Weighted clusters for the spin-3/2 Heisenberg model on the J₁–J₂ honeycomb lattice, J = (1, 0.4)

Spins 3/2 sit on the infinite J₁–J₂ honeycomb lattice. Its 2D cell has two sites (A1, A2), and A2(−1,0) is A2 shifted by (−1,0) cells. Each cell's nine bonds form two symmetry classes:
class 1, J₁ = 1: A1–A2, A1–A2(−1,0), A1–A2(0,−1) (first neighbours, making a connected net)
class 2, J₂ = 0.4: A1–A1(1,0), A1–A1(0,1), A1–A1(1,−1), A2–A2(1,0), A2–A2(0,1), A2–A2(1,−1) (second neighbours, making separate nets)
H = Σ J Sᵢ·Sⱼ counts each bond once, with ħ = 1. Bound the ground-state energy per site, e.

Bounds are rounded outwards (lower ones down, upper ones up), and a tiny safety margin can shift even round values. Unless stated otherwise, gaps and percentages come from the printed numbers.

Let c₁, c₂ be the means of ⟨S·S⟩ over each class. Then e = 1.5 c₁ + 1.2 c₂. Adding angular momenta shows 2c₁ + c₂ ≥ −21/4 on a triangle (A1, A2, A1(1,0)) and 3c₁ + 3c₂ ≥ −15/2 on a tetrahedron (A1, A2, A1(1,0), A1(0,1)). Multiplying by 0.3 and 0.3 and summing gives e ≥ −3.8250.

Any state bounds e from above. These repeat a unit along the given cell vectors, perhaps with commuting or disjoint gates on top, so that interval arithmetic can evaluate them on the infinite lattice.
optimized unit | repeated by | e ≤
22 unentangled spins | (4,−3) (1,2) | −2.0528
ten spins with 45 commuting gates exp(−iθSᶻSᶻ), one a bond, in local axes | (2,−5) (1,0) | −2.4185
one 8-site cluster | (2,−2) (1,1) | −2.4027
one 8-site cluster joined by two 2-site gates | (2,0) (0,2) | −2.5079

For Anderson's cluster bound, spread one cell's total couplings, 3 for c₁ and 2.4 for c₂, over the matching terms in a cluster, to make an operator W. Averaged over its symmetry copies, ⟨W⟩ = 2e in the ground state, so e ≥ λ/2 for its lowest eigenvalue λ. The weights can be tuned, and other terms added with weights that cancel over equivalent places, since neither changes that average. These are five of 30 clusters tried with tuned weights, each the best trade-off of bound and simplicity in its size range, except IV, picked as a weaker contrast:
I, A1 with three of its nine neighbours: A1, A2, A2(−1,0), A2(0,−1)
II, a triangle with two of its 14 neighbours: A1, A2, A1(1,0), A1(0,1), A1(1,−1)
III, a class-1 bond with four of its twelve neighbours: A1, A2, A1(1,0), A1(0,1), A2(−1,0), A2(0,−1)
IV, a class-2 triangle with three of its 15 neighbours: A1, A1(1,0), A1(1,−1), A2, A2(0,−1), A2(1,−1)
V, A1 with seven of its nine neighbours: A1, A2, A2(−1,0), A2(0,−1), A1(−1,0), A1(0,−1), A1(1,−1), A1(−1,1)

The table has certified lower bounds on e, with the number of free weights in brackets. The gap is from a row's best bound to the best trial state's energy, relative to that energy's magnitude, 2.5079.
cluster | sites | bonds by class | equal weights | tuned weights | added pair terms | added four-site terms | gap | seconds
I | 4 | 3+3 | −3.3751 | none free | none free | none free | 35% | <0.1
II | 5 | 3+5 | −4.2707 | −3.2990 (3) | −3.2933 (6) | −3.2917 (7) | 31% | 0.1
III | 6 | 5+6 | −3.7152 | −3.0818 (2) | −3.0261 (4) | −2.9574 (5) | 18% | 0.3
IV | 6 | 6+6 | −4.0578 | none free | none free | none free | 62% | <0.1
V | 8 | 7+10 | −3.5977 | −2.8869 (8) | −2.8666 (20) | not run | 14% | 13
On V, tuned weights close 65% of the gap from −3.5977 and added pair terms 1.9%. The 5 sites of II beat the 6 of IV by 0.7661.

Number the sites of V from 1 to 8. Each row's terms share its weight evenly.
for | terms | equal weight | mean in a ground state of that W | tuned weight
c₁ | 1–2 | 3/7 | −3.138 | 0.382
c₁ | 1–3, 1–4 | 6/7 | 0.501 | 1.542
c₁ | 3–5, 4–6 | 6/7 | −2.864 | 0.528
c₁ | 3–8, 4–7 | 6/7 | −2.210 | 0.548
c₂ | 1–5, 1–6 | 0.48 | −0.227 | 0.606
c₂ | 1–7, 1–8 | 0.48 | −2.032 | 0.6
c₂ | 2–3, 2–4 | 0.48 | −0.584 | 0.475
c₂ | 3–4 | 0.24 | −1.919 | 0.341
c₂ | 5–6 | 0.24 | −2.872 | 0.024
c₂ | 5–8, 6–7 | 0.48 | 1.216 | 0.354
Equal weights let c₁ be −3.138 on 1–2 but 0.501 on the equivalent 1–3. Tuning gives these two terms the weights 0.38 and 0.77, and both means become −1.247 in a mixture of the tuned W's lowest states. For total Sᶻ = 1, 2, 3, 4, 5, W's lowest levels are −5.7738, −5.7738, −5.7738, −5.7731, −5.6857, and no other sector goes below the least of them. With these rounded weights, interval Cholesky factorization proves W ≥ −5.7739, so e ≥ −2.8870. The table's −2.8869 comes from a separate certificate, with the weights tuned to seven decimals.

That optimum still tells apart operators that the lattice makes equivalent. Added terms equalize the sets (a), (b) and (c) in turn, each the best of up to four tried, using nine of the twelve further free weights.
set | added terms | mean just before its turn | weight
(a) | (S·S)² on 1–5, 1–6 | 5.491 | −0.0125
(a) | (S·S)² on 1–7, 1–8 | 5.392 | −0.0113
(a) | (S·S)² on 2–3, 2–4 | 6.612 | 0.0112
(a) | (S·S)² on 3–4 | 5.075 | −0.0004
(a) | (S·S)² on 5–6 | 5.361 | −0.0005
(a) | (S·S)² on 5–8, 6–7 | 9.031 | 0.0135
(b) | (S·S)² on 1–2 | 5.830 | −0.0018
(b) | (S·S)² on 1–3, 1–4 | 5.918 | −0.016
(b) | (S·S)² on 3–5, 4–6 | 6.216 | 0.0075
(b) | (S·S)² on 3–8, 4–7 | 6.253 | 0.0103
(c) | S·S on 2–7, 2–8 | 1.170 | 0.043
(c) | S·S on 3–6, 4–5 | 0.954 | −0.043
The ten earlier weights are now 0.4192, 1.4493, 0.556, 0.5755, 0.5592, 0.5779, 0.5949, 0.3092, 0.0067, 0.3521. With this rounding, W ≥ −5.7359, so e ≥ −2.8680, a gain of 0.019. With unrounded weights, the three steps bring 80.6%, 7.6% and 11.8% of the gain. The table's −2.8666 comes from a separate certificate, with all 20 free weights tuned to seven decimals.

The best lower bound is the table's entry for V with added pair terms, whose certificate isn't printed. So −2.8666 ≤ e ≤ −2.5079, which is 0.4551 to 0.8138 below the unentangled state's −2.0528.
uncertified mean | optimum of cluster V | best trial state | difference × coefficient in e
c₁ | −1.2988 | −1.2554 | 0.0651
c₂ | −0.7652 | −0.5207 | 0.2934
The last column adds up to 0.3585, which differs from cluster V's gap of 0.3587 owing to rounding.

Retuning cluster III, without added terms, at other values of J₂ gives these bounds, beside its uncertified means:
J₂ | e ≥ | c₁ | c₂
−0.2 | −5.4751 | −2.75 | 2.25
0 | −4.1251 | −2.75 | 2.25
0.2 | −2.8704 | −2.35 | 1.08
0.6 | −3.7692 | −1.10 | −1.18
0.8 | −4.6436 | −0.34 | −1.72
1.2 | −6.7236 | −0.32 | −1.74
Used as a trial state at another J₂, the original ground state has energy e + (3c₂)(J₂ − 0.4), which can't be below that row's bound. Since e ≤ −2.5079, J₂ = 1.2 gives c₂ ≥ (−6.7236 + 2.5079)/2.4 ≥ −1.757 and J₂ = 0.2 gives c₂ ≤ (−2.8704 + 2.5079)/(−0.6) ≤ 0.605.